Casimir bounds for Mn₁₂ as a cubane inside an eight-membered ring

Sites 1, 2, 3, 4 are Mn⁴⁺ (s = 3/2); sites 5…12 are Mn³⁺ (s = 2). H = Σ J Sᵢ·Sⱼ over 26 bonds (model values, cm⁻¹):
J = 90 on 1–5, 2–7, 3–9, 4–11
J = 40 on 1–6, 1–12, 2–6, 2–8, 3–8, 3–10, 4–10, 4–12
J = 10 on 5–6, 5–12, 6–7, 7–8, 8–9, 9–10, 10–11, 11–12
J = −5 on 1–2, 1–3, 1–4, 2–3, 2–4, 3–4
Bound E₀, the lowest of its 1.0×10⁸ energies, by splitting H into solvable pieces.

Bounds, including those in the coupled state's steps, are rounded outwards (lower ones down, upper ones up). Gaps, the slack and its shares come from the printed numbers.

If H is a sum of pieces, E₀ is at least the sum of their lowest eigenvalues. S(A) sums the spins on the sites A, so S(A)² = Σ s(s+1) + 2Σ Sᵢ·Sⱼ. Two such spins of sizes a and b, coupled to c (written a ⊗ b → c), have S(A)·S(B) = [c(c+1) − a(a+1) − b(b+1)]/2. Images are under the 8 symmetries generated by (2 4)(6 12)(7 11)(8 10) and (1 2)(3 4)(5 7)(8 12)(9 11).

Minimizing each bond, E₀ ≥ −6×5×(3/2)×(3/2) − 4×90×(3/2)×(2 + 1) − 8×40×(3/2)×(2 + 1) − 8×10×2×(2 + 1) = −3607.5. That would need S₆·S(1,2,5,7) = −2×4.5 − 2×6 = −21, below its minimum −16.

A star is a site with some of its neighbours. A linear program shares the couplings among stars:
  10 S₅·S(1,6,12) ≥ −10×2×(11/2 + 1) = −130; likewise S₇·S(2,6,8), S₉·S(3,8,10) and S₁₁·S(4,10,12)
  40 S₁·S(5,6) ≥ −40×(3/2)×(4 + 1) = −300 [8 images]
  −5 S₁·S₂ ≥ −5×(3/2)×(3/2) = −11.25; likewise S₁·S₄, S₂·S₃ and S₃·S₄
  −5 S₁·S₃ ≥ −5×(3/2)×(3/2) = −11.25; likewise S₂·S₄
Pairs in several pieces get their full J: 2×40 + 10 = 90 on 1–5 (and pairs equivalent by symmetry). So E₀ ≥ −4×130 − 8×300 − 4×11.25 − 2×11.25 = −2987.5. No weights do better: ⟨Sᵢ·Sⱼ⟩ = 2.25 on 1–2, 1–3; −4.5 on 1–5; −3 on 1–6; −4.25 on 5–6 (and images) obeys all such inequalities at this energy. But it makes S(1,5,6)² = 15.75 + 2×(−4.5 − 3 − 4.25) = −7.75, below its minimum 0.75.

Adding triangles and tetrahedra:
  30 S₁·S(5,6) ≥ −30×(3/2)×(4 + 1) = −225 [8 images]
  5 S(1,5,6)² ≥ 5×(1/2)×(3/2) = 3.75 [8 images]
  −5 S₁·S₂ ≥ −5×(3/2)×(3/2) = −11.25; likewise S₁·S₄, S₂·S₃ and S₃·S₄
  −5 S₁·S₃ ≥ −5×(3/2)×(3/2) = −11.25; likewise S₂·S₄
  10 S₁·S₅ ≥ −10×(3/2)×(2 + 1) = −45; likewise S₂·S₇, S₃·S₉ and S₄·S₁₁
Pairs in several pieces get their full J: 2×30 + 3×10 = 90 on 1–5; 30 + 10 = 40 on 1–6 (and pairs equivalent by symmetry). Subtract the squares' s(s+1) terms, 40×3.75 + 80×6 = 630. So E₀ ≥ −8×225 + 8×3.75 − 4×11.25 − 2×11.25 − 4×45 − 630 = −2647.5. Bicliques such as S(1,2)·S(3,4,6) gain nothing.

S(A)², S(B)² and S(A)·S(B) commute, so mixed pieces are solvable too, bonded or not:
  40 S₁·S(5,6) + 5 S(5,6)² is least at 3/2 ⊗ 4 → 5/2: 40×(−7.5) + 5×20 = −200 [8 images]
  −5 S₁·S₂ ≥ −5×(3/2)×(3/2) = −11.25; likewise S₁·S₄, S₂·S₃ and S₃·S₄
  −5 S₁·S₃ ≥ −5×(3/2)×(3/2) = −11.25; likewise S₂·S₄
  10 S₁·S₅ ≥ −10×(3/2)×(2 + 1) = −45; likewise S₂·S₇, S₃·S₉ and S₄·S₁₁
Pairs in several pieces get their full J: 2×40 + 10 = 90 on 1–5 (and pairs equivalent by symmetry). Subtract the squares' s(s+1) terms, 80×6 = 480. So E₀ ≥ −8×200 − 4×11.25 − 2×11.25 − 4×45 − 480 = −2327.5.

Any state's mean energy bounds E₀ from above. A collinear state with 5…12 down frustrates 5–6, 5–12, 6–7, 7–8, 8–9, 9–10, 10–11, 11–12 and gives −4×270 − 8×120 − 6×11.25 + 8×40 = −1787.5. In a coupled state Sᵢ acts as gᵢS(A) (projection theorem), with g = 1 at first. Joining A to B adds the energy K times the product S(A)·S(B), where K = Σ J gᵢgⱼ over the bonds between them:
  Align S(5,6) to 4: g = 1/2, inner bonds 10×4 = 40.
  Align S(8,9) to 4: g = 1/2, inner bonds 10×4 = 40.
  Align S(10,11,12) to 6: g = 1/3, inner bonds 2×10×4 = 80.
  S₁ with S(5,6), 3/2 ⊗ 4 → 5/2: product (8.75 − 3.75 − 20)/2 = −7.5, K = 90×(1/2) + 40×(1/2) = 65, energy −487.5; g scales by (3.75 − 7.5)/8.75 = −3/7 and 10/7.
  S(1,5,6) with S₇, 5/2 ⊗ 2 → 9/2: product (24.75 − 8.75 − 6)/2 = 5, K = 10×(5/7) = 50/7, energy 250/7; g scales by (8.75 + 5)/24.75 = 5/9 and 4/9.
  S₄ with S(10,11,12), 3/2 ⊗ 6 → 9/2: product (24.75 − 3.75 − 42)/2 = −10.5, K = 2×40×(1/3) + 90×(1/3) = 170/3, energy −595; g scales by (3.75 − 10.5)/24.75 = −3/11 and 14/11.
  S₃ with S(8,9), 3/2 ⊗ 4 → 5/2: product (8.75 − 3.75 − 20)/2 = −7.5, K = 40×(1/2) + 90×(1/2) = 65, energy −487.5; g scales by (3.75 − 7.5)/8.75 = −3/7 and 10/7.
  S(1,5,6,7) with S(3,8,9), 9/2 ⊗ 5/2 → 7: product (56 − 24.75 − 8.75)/2 = 11.25, K = −5×(−3/7)×(−5/21) + 10×(4/9)×(5/7) = 1175/441, energy 5875/196; g scales by (24.75 + 11.25)/56 = 9/14 and 5/14.
  S(1,3,5…9) with S₂, 7 ⊗ 3/2 → 11/2: product (35.75 − 56 − 3.75)/2 = −12, K = −2×5×(−15/98) + 2×40×(25/98) + 90×(2/7) = 2335/49, energy −28020/49; g scales by (56 − 12)/35.75 = 16/13 and −3/13.
  S(1,2,3,5…9) with S(4,10,11,12), 11/2 ⊗ 9/2 → 10: product (110 − 35.75 − 24.75)/2 = 24.75, K = −2×5×(−3/11)×(−120/637) + 2×40×(−120/637)×(14/33) − 5×(−3/11)×(−3/13) + 2×10×(200/637)×(14/33) < −4.558, energy < −112.8.
So E₀ ≤ 2×40 + 80 − 2×487.5 + 250/7 − 595 + 5875/196 − 28020/49 − 112.8 < −2028.9, with S = 10.

method | certified E₀ | relative gap to −2161.2
26 bonds | ≥ −3607.5 | 67%
+ 288 stars | ≥ −2987.5 | 38%
+ 17 triangles and tetrahedra | ≥ −2647.5 | 23%
+ 27 bicliques | ≥ −2647.5 | 23%
18 pieces as above | ≥ −2327.5 | 7.7%
SDP, ⟨O†O⟩ ≥ 0 for O linear in the spins (13 moments, <0.1 s) | ≥ −2858.1 | 32%
SDP, O quadratic (330 moments, 1 s) | ≥ −2164.4 | 0.15%
collinear | ≤ −1787.5 | 17%
coupled | ≤ −2028.9 | 6.1%
matrix-product state (80 multiplets kept, S = 10, 4 s) | ≤ −2161.2 | 0

Uncertified ⟨Sᵢ·Sⱼ⟩, averaged over images, in the matrix-product state (coupled state in brackets): 1.63 (1.55) on 1–2, 1.53 (1.35) on 1–3, −3.99 (−3.61) on 1–5, −3.06 (−3.07) on 1–6, 3.79 (3.72) on 5–6. The last split's slack, −2161.2 + 2327.5 = 166.3, divides among its pieces by how far their means in that state (from unrounded correlations) exceed their minima:
piece | mean | minimum | share with images
40 S₁·S(5,6) + 5 S(5,6)² | −184.2 | −200 | 76%
10 S₁·S₅ | −39.9 | −45 | 12%
−5 S₁·S₂ | −8.2 | −11.25 | 7%
−5 S₁·S₃ | −7.7 | −11.25 | 4%
Rounding makes the shares total 99%.